Stretching zero-point energy of NO₂

Consider the 2 bonds of NO₂, leaving out all other motion: 1 and 2 are N–O (1.191 Å, a = 2.74 Å⁻¹). With Δrᵢ a bond's extension and aᵢ its Morse parameter, let xᵢ = aᵢΔrᵢ ∈ ℝ, pᵢ = −i∂/∂xᵢ and yᵢ = 1 − exp(−xᵢ). Wilson's kinetic matrix and B3LYP/def2-TZVPP force constants, rounded and without couplings under 0.4%, give symmetric matrices g and f. In cm⁻¹, H = p·gp + y·fy, with

p·gp = 17(p₁² + p₂²) − 13p₁p₂,
y·fy = 38800(y₁² + y₂²) + 15000y₁y₂.

Bound its lowest eigenvalue E. All claims are about this model, not about experiment.

Bounds, including any figure marked "at least" or "at most", are rounded outwards (lower ones down, upper ones up); within lower bounds, ε and d·η/2 are rounded up, and the bonds' energies down. The percentages below come from the printed numbers.

Uncoupled, each bond would be a Morse oscillator with energy √(gᵢᵢfᵢᵢ) − gᵢᵢ/4, in all 2·807.908 = 1615.816. Since |2gᵢⱼpᵢpⱼ| ≤ ε(gᵢᵢpᵢ² + gⱼⱼpⱼ²) for ε = |gᵢⱼ|/√(gᵢᵢgⱼⱼ), and likewise for f, paying for the cross terms leaves the shares (0.617, 0.617) of the gᵢᵢ and (0.806, 0.806) of the fᵢᵢ. So E ≥ 2·570.1 = 1140.2, and with one quantum in bond 1 the next level is at least 2264.69.

Completing a square with any vector field F(x) gives p·gp ≥ div F − F·g⁻¹F. Take F = N(y − η) for a matrix N with diagonal d, so that div F = Σdᵢ(1 − yᵢ), and put η = f⁻¹d/2. What remains is a quadratic form, and

E ≥ tr N − d·η/2 whenever f − Nᵀg⁻¹N ⪰ 0.

For N = diag(697.2, 697.2) that matrix has the pivots 5310, 11.8, and E ≥ 1394.4 − 5.25. The choice N = √(gf) makes the matrix vanish. Its trace is half the sum of the harmonic frequencies 1394.5, 1715.3, which before their rounding is at least 1554.88. It has d = (777.44, 777.44) and η = (0.00840, 0.00840), whose unrounded values give d·η/2 ≤ 6.53. A rounded version that passes the test exactly is N = [777.44, −80.2; −80.2, 777.44], which gives 1548.35.

From above, take the product of exp(−bᵢ(1 − mᵢ)xᵢ + bᵢyᵢ), with b = (47.77, 47.77) and means ⟨y⟩ = m = (0.00877, 0.00877). Its energy is 804.97 (kinetic) + 805.10 (variances) + 7.12 (m·fm). Ritz's method multiplies it by polynomials in y. Each distance below is to the best opposite bound, 1548.6619 or 1548.6718, relative to the anharmonic correction 6.53.

method | bound | distance | time
N diagonal | ≥ 1389.15 | 2440% | 20 ms
N full (4 entries) | ≥ 1548.35 | 4.9% | 1 ms
degree 0 (1 function) | ≤ 1617.2 | 1050% | 10 ms
degree 2 (6 functions) | ≤ 1552.1 | 53% | 10 ms
degree 4 (15 functions) | ≤ 1548.89 | 3.5% | 10 ms
degree 6 (28 functions) | ≤ 1548.684 | 0.34% | 10 ms
degree 8 (45 functions) | ≤ 1548.6718 | 0.15% | 10 ms

Temple's inequality, with the variance 7.057 at degree 8 and the next level's bound 2264.69, gives E ≥ 1548.6619. That beats the full N. So 1548.6619 ≤ E ≤ 1548.6718 for NO₂, and the uncoupled value is too high by at least 67.

Relative to the diagonal, bonds 1 and 2 are coupled by −0.382 in g and 0.193 in f, and their y's have correlation −0.289 in the Ritz state. Ignoring it costs at most 160 from below (N diagonal) and at most 69 from above (a product).

Gaps and ratios use the printed bounds unless stated. Intermediate decimals and uncertified values are each rounded from full precision. The final lower bound is from Temple's inequality. The rounded N that is printed proves less.